Lowest energy at 8 flux quanta per cell in a square lattice with plane group p4

A spinless charge in the infinite plane has H = (−i∇ − A)² + V, with

V = 0.4 C₁ − 0.1 C₂
C₁ = cos x cos y
C₂ = cos(2x − y) + cos(x + 2y)

Lengths are in units of a/2π and energies of (2πħ/a)²/2m, for a square of side a. Reciprocal vectors G = (h, j) have integer entries, and |G|² = h² + j². The field B = curl A is uniform, and B times the cell's area is 2π × 8. Bound the bottom E₀ of the spectrum.

Bounds are rounded outwards (lower ones down, upper ones up) unless marked ≈, and the factors exp(−X/2) and √(1 − exp(−X)) below are rounded up. Percentages come from the printed numbers.

The cell's area is 4π², so B ≈ 1.2732395, and without V the Landau levels are (2n + 1)B. Term by term V ≥ −(0.4×1 + 0.1×2) = −0.6, and subdividing the cell proves V ≥ v = −0.409. Hence E₀ ≥ B + v ≥ 0.864. By the diamagnetic inequality, E₀ is also at least its value with no field, which plane waves put above −0.022. To mix the two, let K = (−i∇ − A)² ≥ B and write H = 0.9K + (0.1K + V). The bracket is at least the bottom of −0.1∇² + V, which plane waves put above −0.166. So E₀ ≥ 0.9B − 0.166 ≥ 0.979, better than either.

Let P project on the lowest Landau level. It turns a wave exp(iG·r) into exp(−X/2) times a unitary, with X = |G|²/2B. These are the waves of V and V²:

wave | G² | sum of coefficients' sizes ≤ | X | exp(−X/2) ≤
C₁ | 2 | 1 | 0.785 | 0.676
C₂ | 5 | 2 | 1.963 | 0.375
C₃ = cos x + cos y | 1 | 2 | 0.393 | 0.822
C₄ = cos 2x + cos 2y | 4 | 2 | 1.571 | 0.456
C₅ = cos(2x + y) + cos(x − 2y) | 5 | 2 | 1.963 | 0.375
C₆ = cos 2x cos 2y | 8 | 1 | 3.142 | 0.208
C₇ = cos 3x + cos 3y | 9 | 2 | 3.534 | 0.171
C₈ = cos(3x + y) + cos(x − 3y) | 10 | 2 | 3.93 | 0.141
C₉ = cos(3x − 2y) + cos(2x + 3y) | 13 | 2 | 5.11 | 0.078
C₁₀ = cos(4x − 2y) + cos(2x + 4y) | 20 | 2 | 7.85 | 0.020

So ‖PVP‖ ≤ 0.4×0.676 + 0.2×0.375 = 0.3454. Each wave leaks out of the level with amplitude √(1 − exp(−X)), so the squared coupling to higher levels is at most (0.4×0.738 + 0.2×0.928)² ≤ 0.232. It's also at most ‖PV²P‖, and
V² = 0.05 − 0.02 C₃ + 0.04 C₄ − 0.02 C₅ + 0.04 C₆ − 0.02 C₇ + 0.01 C₈ − 0.02 C₉ + 0.005 C₁₀
makes that at most 0.05 + 0.04×0.822 + 0.08×0.456 + 0.04×0.375 + 0.04×0.208 + 0.04×0.171 + 0.02×0.141 + 0.04×0.078 + 0.01×0.02 ≤ 0.156. The two blocks of H are at least B − 0.3454 ≥ 0.9278 and 3B + v ≥ 3.4107. The 2×2 matrix with that diagonal and squared coupling 0.156 gives E₀ ≥ 0.866, which is no improvement. From above, the level's Gaussian state damps each wave by exp(−X). Centred at (0, 1)π, where C₁ ≈ −1.00 and C₂ ≈ 0, it gives E₀ ≤ 1.091.

The unitaries for (1, 0) and (0, 1) commute up to exp(±2πi × 1/8), so they reduce to 8×8 clock and shift matrices, times phases exp(iθ₁) and exp(iθ₂). Now let P keep N levels. At each θ, Ritz's method gives an upper bound. Any E < (2N + 1)B + v is a lower one if no eigenvalue falls below it on subtracting [PV²P − (PVP)²]/[(2N + 1)B + v − E] (Schur). The best state's energy is stationary in θ, so a grid of half-spacing δ misses it by at most ½Σ|V(G)|(|h| + |j|)²δ² ≈ 1.70δ², an allowance that the lower bounds include.

N | (2N + 1)B + v | E₀ ≥ | E₀ ≤ | width/(B − E₀) | allowance for θ | time
1 | 3.41 | 1.061 | 1.074 | 6.3% | 9.0×10⁻⁵ | 0.2 s
2 | 5.96 | 1.0651 | 1.0681 | 1.4% | 1.0×10⁻⁵ | 0.3 s
4 | 11.05 | 1.06575 | 1.06597 | 0.11% | 1.0×10⁻⁵ | 0.5 s
8 | 21.24 | 1.065775 | 1.065786 | 0.0053% | 1.0×10⁻⁵ | 1.7 s

So 1.065775 ≤ E₀ ≤ 1.065786, and the lattice lowers the energy by between 0.207453 and 0.207465. The lowest level's upper bound alone finds 96% of the proved 0.207453. At other fields:

flux quanta | B | E₀ | B − E₀
0 | 0 | [−0.022, −0.021] | [0.021, 0.022]
4 | 0.6366 | [0.495, 0.497] | [0.139, 0.142]
8 | 1.2732395 | [1.065775, 1.065786] | [0.207453, 0.207465]
16 | 2.5465 | [2.259, 2.260] | [0.286, 0.288]